Diffusion coefficient of crowding-limited Kawasaki dynamics of a lattice gas with nearest-neighbour attraction

Each site of an infinite chain is empty (0) or holds a particle (1). Strings of adjacent sites change at these rates:
0100 ⇌ 0010: 1 both ways
0101 ⇌ 0011: 1/2 forward, 1/6 back
1100 ⇌ 1010: 1/6 forward, 1/2 back
1101 ⇌ 1011: 1/12 both ways
The equilibrium is a Markov chain along the line, in which 1 follows 0 with probability 1/2 and 0 follows 1 with probability 1/4. Particles are conserved, so there is no gap: if nothing else is conserved, hydrodynamics predicts that a wave of small wave number k relaxes at the rate Dk². Bound the Green–Kubo coefficient D.

Bounds are rounded outwards (lower ones down, upper ones up). Percentages come from the printed bounds, and the one after “at least” is rounded down.

The density is 2/3, and the particle number's variance per site is χ = (2/9)(5/4)/(3/4) = 10/27. By the Varadhan–Spohn formula, Dχ is the infimum of ΣPc(d + δG)². The sum is over the forward moves, of probability P, rate c and particle displacement d, and δG is the change in any weighted count G of local patterns. G = 0 gives Dχ ≤ (1/48) + (1/48)(1/2) + (1/16)(1/6) + (1/16)(1/12) = 3/64, so D ≤ 81/640.

Upper bounds. Let N count a pattern, with * for any site. Scaling one count optimally removes b²/A, where b = ΣPc·d·δG and A = ΣPc·δG². For G = N(1*11) − N(11*1), the flux Pc splits by (d, δG) as (1, −1): 35/3072, (1, 0): 253/12288, (1, 1): 73/6144, (1, 2): 37/12288. The distinct gains from a pattern of up to 4 sites that contains no 0, alone or less its mirror image:
G | b | A | D ≤
N(1*11) | 5/1536 | 143/8192 | 0.1250
N(1*11) − N(11*1) | 5/768 | 217/6144 | 0.1234

Lower bounds. Take other reversible rates a, of either sign, on the same moves, such that forward minus backward rates in a window equal h(window less its last site) − h(window less its first). Then ΣPa·δG = 0 for every G, and Cauchy–Schwarz gives Dχ ≥ (ΣPad)²/Σ(Pa²/c).
With each rule padded to 4 sites, take a = 18 for 0100→0010, 15 for 0101→0011, 5 for 1100→1010, 2 for 1101→1011. Then h = 18[*1*] − 13[*11] + 3[1*1] − 13[11*] + 10[111], where brackets test a pattern. So Dχ ≥ (9/8)²/(57/2), and D ≥ 0.1199.
With each rule padded to 6 sites, take a = 39 for 001000→000100, 37 for 001001→000101, 37 for 101000→100100, 35 for 101001→100101, 27 for 001010→000110, 30 for 001011→000111, 21 for 101010→100110, 24 for 101011→100111, 9 for 011000→010100, 7 for 011001→010101, 10 for 111000→110100, 8 for 111001→110101, 2 for 011010→010110, 3 for 011011→010111, 3 for 111010→110110, 4 for 111011→110111. Then h = 39[**1**] − 2[**1*1] − 30[**11*] + 3[**111] + 2[*1**1] + 10[*1*1*] − 5[*1*11] − 30[*11**] + 21[*111*] + 2[*1111] + 2[1**1*] − 2[1*1**] − 4[1*1*1] + 4[1*111] − 5[11*1*] + 2[11*11] + 3[111**] + 4[111*1] + 2[1111*] − 6[11111]. So Dχ ≥ (25/12)²/(3083/32), and D ≥ 0.1216.

Optimizing over all patterns, or all such rates, within a window:
sites | independent choices of a | D ≥ | D ≤ | seconds
2 | – | – | 0.1266 | <0.01
3 | – | – | 0.1266 | <0.01
4 | 2 | 0.1199 | 0.12333 | <0.01
5 | – | – | 0.12292 | 0.01
6 | 4 | 0.1216 | 0.122840 | 0.1
7 | – | – | 0.122821 | 0.1
8 | 10 | 0.12260 | 0.122815 | 0.8
10 | 32 | 0.122755 | – | 1

So 0.122755 ≤ D ≤ 0.122815, a width of 0.049% of the upper bound. The uncorrelated estimate G = 0 is too high by at least 3.0%.